Weighted cluster bounds for the Hubbard model on the anisotropic triangular lattice at n = 8/5

Spin-½ electrons move on an infinite two-dimensional lattice. The bond vectors, in the lattice basis, are of two types:
  α (sides): (1,0), (0,1), with t = 1
  β (one diagonal): (1,1), with t = 0.3
Each site has six bonds.

  H = −Σ_bonds t T_ij + Σ_sites U d_i,

with T_ij = Σ_σ (c†_iσ c_jσ + h.c.), n_i = n_i↑ + n_i↓ and d_i = n_i↑ n_i↓. Here U = 6. There are n = 8/5 electrons per site, and e is the ground-state energy per site. How well do clusters of 2 to 8 sites, and stars, bound e from below?

Bounds are rounded outwards (lower ones down, upper ones up), and levels are rounded down unless marked “about”. Unless stated otherwise, gaps and percentages come from the printed numbers.

Single bonds. Sharing each site's terms equally among its bonds writes H − μ Σ n_i, with μ = 9.4, as a sum of two-site operators h.
  α, 2 per cell: h = −T_12 + (d_1 + d_2) − (47/30)(n_1 + n_2). Its covalent and even ionic singlets form [[−47/15, −2], [−2, −32/15]]. With N = 0 to 4 electrons the lowest levels are 0, −77/30, −79/30 − 0.5√17 ≥ −4.6949, −4.7 and −64/15.
  β, 1 per cell: h = −0.3 T_12 + (d_1 + d_2) − (47/30)(n_1 + n_2). Its covalent and even ionic singlets form [[−47/15, −0.6], [−0.6, −32/15]]. The levels are 0, −28/15, −79/30 − 0.1√61 ≥ −3.4144, −4 and −64/15.
A cell has ⟨Σ n_i⟩ = 1.6, so e ≥ 2 × (−4.7) − 4.2667 + 9.4 × 1.6 = 1.3733.

Stars. Give each site its own terms, with μ = 7, and half of each of its bonds. Its neighbours then enter through a single orbital 2, with hopping ½√(Σt²).
  Σt² = 4 × 1² + 2 × 0.3², so h = −√1.045 T_12 + 6 d_1 − 7 n_1, with lowest levels 0, −7.1463, −9.1109, −7.5 − 0.05√518 ≥ −8.6380 and −8 for N = 0 to 4.
So e ≥ −9.1109 + 7 × 1.6 = 2.0891.

Upper bounds come from trial states. Uncorrelated sites, filled at random so as to minimize just the on-site terms, have energy 3.6. A Hartree–Fock state in a doubled cell (local spins up to 0.11, hardly any net spin) gives e ≤ 2.7853. Separate strips holding 5/6 of the bonds, in matrix-product states of bond dimension 120, give e ≤ 2.7488. A gap is the distance from a lower bound to 2.7488, relative to the energy 3.6 − 2.7488 = 0.8512 gained over the uncorrelated sites.

Anderson's clusters. Averaging a ground state over the lattice's symmetries keeps its energy and gives equivalent terms equal means. So if a cluster operator h has the same total coefficient, for each type of term, as one cell of H − μ Σ n_i, then e − 1.6μ = ⟨h⟩, which is at least the lowest level λ of h over all sectors of particle number and Sᶻ. Each bound has its own best μ, and a cluster's means refer to a mixture of the lowest states of h with the right density. The table gives the lower bound on e when each total is shared equally, and when the shares are optimized. Sites are named by position, so 10 is the site at (1,0).
row | sites | shape | bonds | largest sector | equal weights | optimized | gap | seconds
(a) | 00 01 11 | triangle | 2α 1β | 9 | 2.1873 | 2.3160 | 51% | <0.1
(b) | 00 01 10 11 | two triangles | 4α 1β | 36 | 2.3564 | 2.3687 | 45% | <0.1
(c) | 00 01 02 11 12 | three triangles | 5α 2β | 100 | 2.2684 | 2.3781 | 44% | 0.2
(d) | 00 01 02 10 11 12 | four triangles | 7α 2β | 400 | 2.4221 | 2.4410 | 36% | 0.2
(e) | 00 01 10 11 12 21 | four triangles | 6α 3β | 400 | 2.2876 | 2.4311 | 37% | 0.3
(f) | 00 01 10 11 12 21 22 | six triangles | 8α 4β | 1225 | 2.3770 | 2.4465 | 36% | 0.9
(g) | 00 01 02 10 11 12 21 22 | seven triangles | 10α 4β | 4900 | 2.4289 | 2.4942 | 30% | 8
With equal weights (c), (e) and (f) each lose to some smaller cluster. Optimized, (d) with 6 sites beats every equal-weight row.

Number the sites as listed, from 1. Row (a) has bonds α 12 23, β 13. Its optimized weights, at μ = 8.19, round to
  h = −2(T_12 + T_23)/2 − 0.3 T_13 + 1.87(d_1 + d_3)/2 + 4.13 d_2 − 2.64(n_1 + n_3)/2 − 5.55 n_2.
With 0, 1, 2, … electrons the lowest levels are about 0.00, −6.01, −9.41, −10.31, −10.785, −10.789, −10.38. The proved minimum gives e ≥ −10.7887 + 8.19 × 1.6 = 2.3153. A separate certificate, not shown, has less rounded coefficients, and its own minimum over all particle numbers gives 2.3160.

Row (c) has bonds α 12 23 24 35 45, β 14 25. Its optimized weights, at μ = 8.52, round to
  h = −0.52 T_12 − 0.7 T_23 − 0.53 T_24 − 0.24 T_35 − 0.01 T_45 − 0.24 T_14 − 0.06 T_25 + 0.2 d_1 + 3.45 d_2 + 1.98 d_3 + 0.25 d_4 + 0.12 d_5 − 0.42 n_1 − 4.67 n_2 − 2.65 n_3 − 0.49 n_4 − 0.29 n_5.
The levels are about 0.00, −5.01, −8.23, −9.76, −10.61, −10.89, −11.10, −11.232, −11.260, −11.250, −11.04. The proved minimum gives e ≥ −11.2603 + 8.52 × 1.6 = 2.3717. A separate certificate with less rounded coefficients gives 2.3781.

Row (d) has bonds α 12 14 23 25 36 45 56, β 15 26. Its optimized weights, at μ = 7.56, round to
  h = −0.66(T_12 + T_56)/2 − 0.33(T_14 + T_36)/2 − 0.54(T_23 + T_45)/2 − 0.47 T_25 − 0.3(T_15 + T_26)/2 + 1.09(d_1 + d_6)/2 + 3.46(d_2 + d_5)/2 + 1.45(d_3 + d_4)/2 − 1.44(n_1 + n_6)/2 − 4.41(n_2 + n_5)/2 − 1.71(n_3 + n_4)/2.
The levels are about 0.00, −2.83, −5.20, −6.35, −7.34, −8.14, −8.85, −9.29, −9.54, −9.653, −9.656, −9.45, −9.12. The proved minimum gives e ≥ −9.6564 + 7.56 × 1.6 = 2.4396. A separate certificate with less rounded coefficients gives 2.4410.

Row (f) has bonds α 12 13 24 34 45 46 57 67, β 14 25 36 47. In its certificate, at μ = 7.91, h is the sum over rows of the coefficient times the average of the operators.
operators | equal share | mean at equal shares (uncertified) | optimized coefficient, rounded
T_ij on α bonds, total −2:
  T_12, T_13, T_57, T_67 | 1/2 | 0.69 | −0.13
  T_24, T_34, T_45, T_46 | 1/2 | 0.74 | −1.87
T_ij on β bonds, total −0.3:
  T_14, T_47 | 1/2 | −0.57 | 0.06
  T_25, T_36 | 1/2 | −0.29 | −0.36
d_i, total 6:
  d_1, d_7 | 2/7 | 0.64 | 0.17
  d_2, d_3, d_5, d_6 | 4/7 | 0.64 | 2
  d_4 | 1/7 | 0.46 | 3.83
n_i, total −7.91:
  n_1, n_7 | 2/7 | 1.63 | −0.22
  n_2, n_3, n_5, n_6 | 4/7 | 1.63 | −2.74
  n_4 | 1/7 | 1.42 | −4.95
The levels are about 0.00, −5.15, −7.42, −8.25, −9.00, −9.39, −9.76, −9.89, −10.02, −10.13, −10.198, −10.210, −10.206, −10.10, −9.82. The proved minimum gives e ≥ −10.2104 + 7.91 × 1.6 = 2.4456. A separate certificate with less rounded coefficients gives 2.4465. Equal weights let ⟨T_25⟩ exceed ⟨T_14⟩ by 0.28, and the optimum brings both to about −0.45.

Reweighting (f) gains 0.0695, or 19% of its gap at equal weights. By the unrounded bounds of separate runs, reweighting only T_ij gives 57% of that gain, only n_i gives 31% and only d_i gives 28%. Reweighting all but T_ij gives 35%, all but n_i gives 67% and all but d_i gives 73%.

The gap 0.3023 of (f) splits among the terms of H by the difference of their uncertified means:
term | coefficient per site | mean in the bound | in the best trial state | part of the gap
T_ij on α bonds | −2 | 0.6825 | 0.4879 | 0.389
T_ij on β bonds | −0.3 | −0.4517 | −0.2274 | −0.067
d_i | 6 | 0.6127 | 0.6094 | −0.020

Result: 2.4942 ≤ e ≤ 2.7488, a gap of 30%. The lower bound comes from row (g), by a separate certificate that is not shown. The best mean-field energy found, 2.7853, is too high by 0.0365 to 0.2911.